BH⁵⁺ at a bond length of 0.6, 5dσ state: a lower bound for an excited state, by cutting at its nodes

An electron moves around two fixed nuclei on the z axis: A, of charge 5, at z = −0.3, and B, of charge 1, at z = 0.3. The boron nucleus is A, not B. The electron's distances are a from A and b from B. In atomic units, without the constant Coulomb energy between A and B,
  H = −∇²/2 + V, with V = −5/a − 1/b.
Use the prolate spheroidal coordinates λ = 5(a + b)/3 and μ = 5(a − b)/3, and let p = λ² − μ², so that λ ≥ 1, −1 ≤ μ ≤ 1 and V = 40μ/(3p) − 20λ/p. The eigenfunctions with angular momentum 0 about the axis can be taken to be a function of λ times a function of μ. E is the energy of the one with two nodes in λ and two nodes in μ, named here by its united-atom limit. Numerically, E ≈ −0.731805 (computed). The task is to prove E ≥ −0.735 without a basis set.

On functions of λ and μ, 0.18p(H + 0.735) acts as the sum of
  L = −(λ² − 1)∂²/∂λ² − 2λ∂/∂λ + 0.1323λ² − 3.6λ and
  M = −(1 − μ²)∂²/∂μ² + 2μ∂/∂μ + 2.4μ − 0.1323μ².
Let F be L's eigenvalue with two nodes, and G be M's with two nodes. If −0.735 is replaced by a higher energy, F + G falls, because p > 0, and it vanishes at E. So the claim is that F + G ≥ 0. Numerically F ≈ −6.0223 and G ≈ 6.0715, so the two lower bounds can afford to lose 0.0492 between them.

To bound an eigenvalue with n nodes, cut the range at any n points. Vanishing there is n conditions, so by the min–max principle the eigenvalue is at least the lowest of the pieces' own lowest eigenvalues, for functions that vanish at the cuts. Nothing is lost if the cuts are at the true nodes. By Barta's inequality, a piece's lowest eigenvalue is at least the infimum of w = Lφ/φ, or Mφ/φ, for any smooth φ that is positive inside it. Take φ to be exp(−S) times a factor that vanishes at the cuts, with separate coefficients in S on each piece. Each round works on one variable, and first tries moving its cuts, if any are free to move. If there are none, or that wins back too little of the loss, it adds a term instead. The terms to try are drawn at random from a short list, with some constants sized from the computed mean of λ on its outermost piece. They are judged by the total over the pieces, since moving the cuts can share out a gain. Optimized values are only computed. The losses come from the printed numbers, as does the final percentage, which is rounded up.

A hydrogen-like 5d orbital with this energy has its radial nodes at r ≈ 1.80 and 3.98. At that distance from the axis in the midplane, λ = √(1 + 100r²/9), so first cut at λ = 6.1 and 13.3.
On 1 ≤ λ ≤ 6.1, with φ = (6.1 − λ) exp(−αλ),
  w = −α²(λ² − 1) + (2α − 3.6)λ + 0.1323λ² − 2α(λ² − 1)/(6.1 − λ) + 2λ/(6.1 − λ).
The best choice is α ≈ −0.100, for which inf w ≈ −8.2.
On 6.1 ≤ λ ≤ 13.3, with φ = (13.3 − λ)(λ − 6.1) exp(−αλ),
  w = −α²(λ² − 1) + (2α − 3.6)λ + 0.1323λ² − (2 + 38.8λ − 6λ²)/((13.3 − λ)(λ − 6.1)) + 2α(19.4 − 2λ)(λ² − 1)/((13.3 − λ)(λ − 6.1)).
The best choice is α ≈ 0.152, for which inf w ≈ −7.4.
On λ ≥ 13.3, with φ = (λ − 13.3) exp(−αλ),
  w = −α²(λ² − 1) + (2α − 3.6)λ + 0.1323λ² + 2α(λ² − 1)/(λ − 13.3) − 2λ/(λ − 13.3).
The best choice is α ≈ 0.198, for which inf w ≈ −9.2.

First cut μ at the nodes of the united atom's spherical harmonic, μ = −0.58 and 0.58. With only μ in S, some piece has no bound (computed), so include μ² too.
On −1 ≤ μ ≤ −0.58, with φ = (−0.58 − μ) exp(−αμ − βμ²),
  w = 2β(1 − μ²) + (2.4 − 2α)μ − (4β + 0.1323)μ² − 2α(1 − μ²)/(−0.58 − μ) − 2μ/(−0.58 − μ) − 4βμ(1 − μ²)/(−0.58 − μ) − (1 − μ²)(α + 2βμ)².
The best choice is α ≈ 0.977 and β ≈ 0.106, for which inf w ≈ 3.76.
On −0.58 ≤ μ ≤ 0.58, with φ = (0.58 + μ)(0.58 − μ) exp(−αμ − βμ²),
  w = 2β(1 − μ²) + (2.4 − 2α)μ − (4β + 0.1323)μ² − (6μ² − 2)/((0.58 + μ)(0.58 − μ)) − 4αμ(1 − μ²)/((0.58 + μ)(0.58 − μ)) − 8βμ²(1 − μ²)/((0.58 + μ)(0.58 − μ)) − (1 − μ²)(α + 2βμ)².
The best choice is α ≈ 0.115 and β ≈ −0.110, for which inf w ≈ 5.66.
On 0.58 ≤ μ ≤ 1, with φ = (μ − 0.58) exp(−αμ − βμ²),
  w = 2β(1 − μ²) + (2.4 − 2α)μ − (4β + 0.1323)μ² + 2α(1 − μ²)/(μ − 0.58) + 2μ/(μ − 0.58) + 4βμ(1 − μ²)/(μ − 0.58) − (1 − μ²)(α + 2βμ)².
The best choice is α ≈ −1.174 and β ≈ 0.3231, for which inf w ≈ 8.09.

Round 1. The bounds lose 3.2 on F and 2.3 on G, so work on F. The lowest piece is λ ≥ 13.3. A piece's level rises as it shrinks, so adjust the cuts numerically, towards equal bounds. Rounded, the new cuts are at λ = 6.1 and 13.6, and inf w on the pieces is −8.25, −8.23 and −8.40.

Round 2. The bounds lose 2.4 on F and 2.3 on G, so work on F. An attempt to move the cuts gains little. The piece whose bound is furthest below its own computed level is λ ≥ 13.6, where the best S is about 0.2λ, for which w is 137.0, 5.5, −7.9, 0.0 and 64.8 at λ = 13.9, 15.6, 19.1, 27.7 and 44.8. Try another term in S:
  term | inf w on each piece
  1/(1 + λ) | −6.52, −6.64, −4.42
  λ² | −7.17, −7.01, −8.40
  λ³ | −7.46, −7.24, −8.40
  1/(20 + λ) | −6.99, −6.72, −5.27
  ln(1 + λ) | −6.50, −6.44, −5.16
On the unbounded piece, λ² or λ³ would send w to −∞, so neither is ever used there, and the last entry in such a row is just the old bound.
Keep 1/(1 + λ), which has the highest total, so that S = αλ + β/(1 + λ).

Round 3. The bounds lose 0.62 on F and 2.3 on G, so work on G. The lowest piece is −1 ≤ μ ≤ −0.58. A piece's level rises as it shrinks, so adjust the cuts numerically, towards equal bounds. Rounded, the new cuts are at μ = −0.6874 and 0.4175, and inf w on the pieces is 6.0622, 6.0601 and 6.0611.

Round 4. The bounds lose 0.62 on F and 0.011 on G, so work on F. The lowest piece is 6.1 ≤ λ ≤ 13.6. A piece's level rises as it shrinks, so adjust the cuts numerically, towards equal bounds. Rounded, the new cuts are at λ = 5.854 and 13.046, and inf w on the pieces is −6.217, −6.219 and −6.217.

Round 5. The bounds lose 0.20 on F and 0.011 on G, so work on F. An attempt to move the cuts gains little. The piece whose bound is furthest below its own computed level is 5.854 ≤ λ ≤ 13.046, where the best S is about 0.2511λ + 10.06/(1 + λ), for which w is −5.32, −5.88, −6.22, −5.68 and 1.22 at λ = 6.2, 7.8, 9.5, 11 and 12.5. Try another term in S:
  term | inf w on each piece
  ln(1 + λ) | −6.121, −5.910, −5.953
  1/(20 + λ) | −6.099, −5.922, −5.955
  ln(λ) | −6.085, −5.909, −5.953
  1/λ | −6.177, −5.937, −5.991
Keep ln(λ), which has the highest total, so that S = αλ + β/(1 + λ) + γ ln(λ).

Round 6. The bounds lose 0.063 on F and 0.011 on G, so work on F. The lowest piece is 1 ≤ λ ≤ 5.854. A piece's level rises as it shrinks, so adjust the cuts numerically, towards equal bounds. Rounded, the new cuts are at λ = 5.8144 and 13.0178, and inf w on the pieces is −6.0369, −6.0366 and −6.0369.

The bounds are now about −6.0369 and 6.0601, whose sum is safely positive. So it is enough to prove F ≥ −6.05 and G ≥ 6.05. On each piece, try subsets of the terms, and keep the fewest that leave room for rounding. Round their coefficients one at a time, optimizing the rest again. With these rounded coefficients, each piece's inequality is one for a polynomial on an interval, and is proved by Bernstein subdivision:
  1 ≤ λ ≤ 5.8144: φ = (5.8144 − λ) exp(−S) with S = 0.599λ − 3.9/(1 + λ) − 3 ln(λ) gives w ≥ −6.05
  5.8144 ≤ λ ≤ 13.0178: φ = (13.0178 − λ)(λ − 5.8144) exp(−S) with S = 0.3632λ − 0.5/(1 + λ) − 1.95 ln(λ) gives w ≥ −6.05
  λ ≥ 13.0178: φ = (λ − 13.0178) exp(−S) with S = 0.3467λ + 22/(1 + λ) − 2 ln(λ) gives w ≥ −6.05
  −1 ≤ μ ≤ −0.6874: φ = (−0.6874 − μ) exp(−S) with S = 1.64μ + 0.27μ² gives w ≥ 6.05
  −0.6874 ≤ μ ≤ 0.4175: φ = (0.4175 − μ)(0.6874 + μ) exp(−S) with S = 0.399μ gives w ≥ 6.05
  0.4175 ≤ μ ≤ 1: φ = (μ − 0.4175) exp(−S) with S = −0.58μ + 0.2μ² gives w ≥ 6.05
Hence F + G ≥ 0, and E ≥ −0.735, which is within 0.44% of the computed E.